Sums of squares for a spin-½ chain with XXZ and ZZ terms

Each site n ∈ ℤ has a spin ½, with Pauli matrices Xₙ, Yₙ, Zₙ, and

H = Σₙ [XₙXₙ₊₁Zₙ₊₂ + 0.5 ZₙZₙ₊₁].

Bound the ground-state energy per site, e, by writing H as a constant plus squares.

Bounds are rounded outwards (lower ones down, upper ones up), but values after ≈ are rounded to the nearest. Gaps come from the printed numbers.

Term by term, e ≥ −1.5. Anticommuting terms do better, with a term shared among its translates where that helps: (0.5X₁X₂Z₃ + 0.5Z₂Z₃ + 0.5X₃X₄Z₅)² = 0.75, so e ≥ −√0.75 ≥ −0.867.

A square A†A has a nonnegative mean, and a Pauli string's lies in [−1, 1]. Write ≃ for equality once summed over translates.
A = 11 − 2iY₁X₂ + 7Z₂Z₃ − Z₁Z₃ + 5X₁X₂Z₃ + 2X₂X₃Z₄ + 6X₃X₄Z₅ has A†A = 240 − 14Z₁Z₂ + 154Z₂Z₃ − 2Z₁Z₃ + 114X₁X₂Z₃ + 28Y₁Y₂Z₃ + 44X₂X₃Z₄ − 28Y₂Y₃Z₄ + 132X₃X₄Z₅ ≃ 240 + 140Z₁Z₂ − 2Z₁Z₃ + 290X₁X₂Z₃.
The summand of H is then ≃ (1/290) A†A − 24/29 + (1/58) Z₁Z₂ + (1/145) Z₁Z₃, so e ≥ −24/29 − 1/58 − 1/145 = −247/290 ≈ −0.8517.

Matrix-product states of bond dimension χ give e ≤ −0.776 (χ = 2), −0.795 (χ = 4) and −0.796 (χ = 8 to 32). The best product state found has −0.610, which puts the correlation energy at about 0.186. Gaps to −0.796 below are fractions of that.

A semidefinite program finds the best squares built from all strings, of limited length, in a window of sites, with leftover terms of H bounded by their size:

most factors | most sites spanned | window | strings | e ≥ | gap | time
1 | 1 | 4 | 13 | −1.5 | 378% | 0.01 s
1 | 1 | 12 | 37 | −1.5 | 378% | 0.01 s
2 | 2 | 4 | 40 | −1.00001 | 110% | 0.01 s
2 | 2 | 10 | 112 | −0.951 | 83% | 0.04 s
2 | 3 | 6 | 100 | −0.897 | 54% | 0.03 s
3 | 3 | 4 | 112 | −1.00001 | 110% | 0.03 s
3 | 3 | 6 | 208 | −0.814 | 9.7% | 0.1 s
2 | 3 | 10 | 184 | −0.887 | 49% | 0.1 s
3 | 3 | 8 | 304 | −0.813 | 9.1% | 0.5 s
3 | 3 | 12 | 496 | −0.811 | 8.1% | 4 s
3 | 4 | 6 | 397 | −0.810 | 7.5% | 0.7 s
4 | 4 | 6 | 640 | −0.810 | 7.5% | 3 s

So −0.810 ≤ e ≤ −0.796. The lower bound comes from the row (4, 4, 6), by a separate certificate that is not printed.

uncertified mean | best row's optimum | trial state
XₙXₙ₊₁Zₙ₊₂ | −0.449 | −0.427
ZₙZₙ₊₁ | −0.720 | −0.739
ZₙZₙ₊₂ | 0.464 | 0.505